A band-filling lower bound for the Kondo lattice model on the simple cubic lattice at n = 1

Spin-½ electrons move on an infinite three-dimensional lattice. Each site i also has a localized spin ½, labelled i′. The bond vectors, in the lattice basis, are (1,0,0), (0,1,0), (0,0,1). Each site has six bonds.

  H = −Σ_bonds t T_ij + Σ_sites J_K S_i·S_i′,

with T_ij = Σ_σ (c†_iσ c_jσ + h.c.), n_i = n_i↑ + n_i↓ and S_i the spin at i. Here t = 1 and J_K = 1. There is n = 1 electron per site, and e is the ground-state energy per site. How well does Pauli's principle for composite fermions bound e?

Bounds are rounded outwards (lower ones down, upper ones up). Gaps and percentages come from the printed numbers.

All sites are equivalent, so a ground state averaged over lattice symmetries and spin rotations has ⟨n_iσ⟩ = 1/2. Let F_i = (S_i′·σ)c_i, with σ the Pauli matrices, and y = S_i·S_i′. Summed over spin, c†F = 2y and F†F = (3/4)n_i − 2y. The mean anticommutators are 1 for c and 3/4 − 2⟨y⟩ for F, with no cross term, and ⟨y⟩ ≥ −3/4 makes the latter at most 9/4. For any μ and λ, H − (μ − 3λ/4)N is a quadratic form in (c, F), and each level ε of the hopping matrix gives it the block [[ε − μ, 0.25 + λ/2], [0.25 + λ/2, λ]]. Since 0 ≤ A†A ≤ {A, A†} for any sum A of these operators, the matching block of occupations lies between 0 and diag(1, 9/4). Its least energy f is the sum of the negative eigenvalues of that diagonal matrix times the form's block. They solve E² − τE + D = 0, with τ the product's trace and D its determinant. With both spins,
  e ≥ μ − 0.75λ + 2 avg f(ε),
where avg is the mean over the levels.

The band is ε = −2 cos k₁ − 2 cos k₂ − 2 cos k₃. Let w sum the products of t over the walks of j steps from the origin to each site. By j:
    1: 1 on (−1,0,0), (0,−1,0), (0,0,−1), (0,0,1), (0,1,0), (1,0,0). Σw² = 6.
    2: 6 on (0,0,0); 2 on (−1,−1,0), (−1,0,−1), (−1,0,1), (−1,1,0), (0,−1,−1), (0,−1,1), (0,1,−1), (0,1,1), (1,−1,0), (1,0,−1), (1,0,1), (1,1,0); 1 on (−2,0,0), (0,−2,0), (0,0,−2), (0,0,2), (0,2,0), (2,0,0). Σw² = 90.
    3: 15 on 6 sites; 6 on 8 sites; 3 on 24 sites; 1 on 6 sites. Σw² = 1860.
    4: 90 on (0,0,0); 48 on 12 sites; 28 on 6 sites; 12 on 24 sites; 6 on 12 sites; 4 on 24 sites; 1 on 6 sites. Σw² = 44730.
    5: 310 on 6 sites; 180 on 8 sites; 110 on 24 sites; 45 on 6 sites; 30 on 24 sites; 20 on 24 sites; 10 on 24 sites; 5 on 24 sites; 1 on 6 sites. Σw² = 1172556.
    6: 1860 on (0,0,0); 1200 on 12 sites; 795 on 6 sites; 480 on 24 sites; 300 on 12 sites; 210 on 24 sites; 90 on 8 sites; 66 on 6 sites; 60 on 48 sites; 30 on 24 sites; 20 on 12 sites; 15 on 24 sites; 6 on 24 sites; 1 on 6 sites. Σw² = 32496156.
The moment M_j = avg ε^j is (−1)^j w at the start, and M_2j = Σw². So M_2 = 6, M_4 = 90, M_6 = 1860 and M_8 = 44730, and odd ones vanish.

A site's |t| add up to 6, so x = ε/6 lies in [−1, 1], and any polynomial p(x) ≤ f there gives a bound. It suffices that p ≤ 0, p ≤ τ and p² − τp + D ≥ 0, which exact root isolation confirms. The mean of x^j is M_j/6^j, shown rounded where it is long.
  μ = −0.1, λ = 0: τ = ε + 0.1, D = −0.140625, p = −3.511x² + 2.883x − 0.647, and −0.1 + 2(−0.647 − 3.511 × 1/6) gives e ≥ −2.5644.
  μ = −0.1, λ = 0: τ = ε + 0.1, D = −0.140625, p = 2.19x⁴ + 0.099x³ − 4.632x² + 2.851x − 0.532, and −0.1 + 2(−0.532 − 4.632 × 1/6 + 2.19 × 5/72) gives e ≥ −2.4039.
  μ = −0.1, λ = 0: τ = ε + 0.1, D = −0.140625, p = −4.996x⁶ − 0.413x⁵ + 8.034x⁴ + 0.477x³ − 6.134x² + 2.799x − 0.438, and −0.1 + 2(−0.438 − 6.134 × 1/6 + 8.034 × 5/72 − 4.996 × 0.039866) gives e ≥ −2.3032.
For the last, with each entry rounded from its exact value:
ε | τ | D | roots | f | p
−6 | −5.900 | −0.141 | −5.924, 0.024 | −5.924 | −6.397
−4.5 | −4.400 | −0.141 | −4.432, 0.032 | −4.432 | −4.438
−3 | −2.900 | −0.141 | −2.948, 0.048 | −2.948 | −2.994
−1.5 | −1.400 | −0.141 | −1.494, 0.094 | −1.494 | −1.498
0 | 0.100 | −0.141 | −0.328, 0.428 | −0.328 | −0.438
1.5 | 1.600 | −0.141 | −0.084, 1.684 | −0.084 | −0.084
3 | 3.100 | −0.141 | −0.045, 3.145 | −0.045 | −0.101
4.5 | 4.600 | −0.141 | −0.030, 4.630 | −0.030 | −0.033
6 | 6.100 | −0.141 | −0.023, 6.123 | −0.023 | −0.671

Upper bounds come from trial states. Uncorrelated sites, filled at random so as to minimize just the on-site terms, have energy −0.75. A Fermi sea among frozen local spins (hardly any net spin) gives e ≤ −2.0357. Separate rods holding 1/2 of the bonds, in matrix-product states of bond dimension 50, give e ≤ −1.5475. A gap is the distance from a lower bound to −2.0357, relative to the energy −0.75 + 2.0357 = 1.2857 gained over the uncorrelated sites.

Higher degrees use longer walks:
highest degree allowed | μ | λ | lower bound | gap | seconds
2 | −0.1 | 0 | −2.5644 | 41% | 0.1
4 | −0.1 | 0 | −2.4039 | 29% | 0.1
6 | −0.1 | 0 | −2.3032 | 21% | 0.1
8 | −0.07 | 0.04 | −2.2477 | 16% | 0.2
12 | −0.06 | 0.05 | −2.2219 | 14% | 0.3
16 | −0.05 | 0.03 | −2.2111 | 14% | 0.5
24 | −0.05 | 0.03 | −2.2051 | 13% | 0.8

Bounding the two parts of H separately gives −2.0252 for the free band (at degree 24) and −0.75 for the on-site term, or −2.7752 together, a gap of 58%. The table's last row closes 77% of that. With λ = 0, which leaves out the identity for F†F, degree 24 gives −2.2214 in place of −2.2051.

Anderson's bound instead spreads one cell of H over equivalent terms of an operator h on the sites 000 001 010 011, numbered from 1, and takes its lowest level over all particle numbers. Sites are named by position, so 100 is the site at (1,0,0). The best weights round to
  h = −3(T_12 + T_13 + T_24 + T_34)/4 + (S_1·S_1′ + S_2·S_2′ + S_3·S_3′ + S_4·S_4′)/4.
With 0, 1, 2, … electrons the lowest levels are about 0.00, −1.60, −3.02, −3.15, −3.272, −3.15, −3.02, −1.60, 0.00. The proved minimum gives e ≥ −3.2718.
Below, J_K varies, and new upper bounds are from mean-field states or uncorrelated sites.
J_K | separate parts | degree 24 | cluster | upper bound
0.25 | −2.2127 | −2.0395 | −3.0638 | −2.0034
0.5 | −2.4002 | −2.0739 | −3.1303 | −2.0048
1 | −2.7752 | −2.2051 | −3.2718 | −2.0357
2 | −3.5252 | −2.6132 | −3.5949 | −2.1119
4 | −5.0252 | −3.7219 | −4.4313 | −3.0000
The cluster never beats the degree-24 bound here.

Result: −2.2051 ≤ e ≤ −2.0357, a gap of 13%. The lower bound comes from band filling at degree 24, by a separate certificate that is not shown.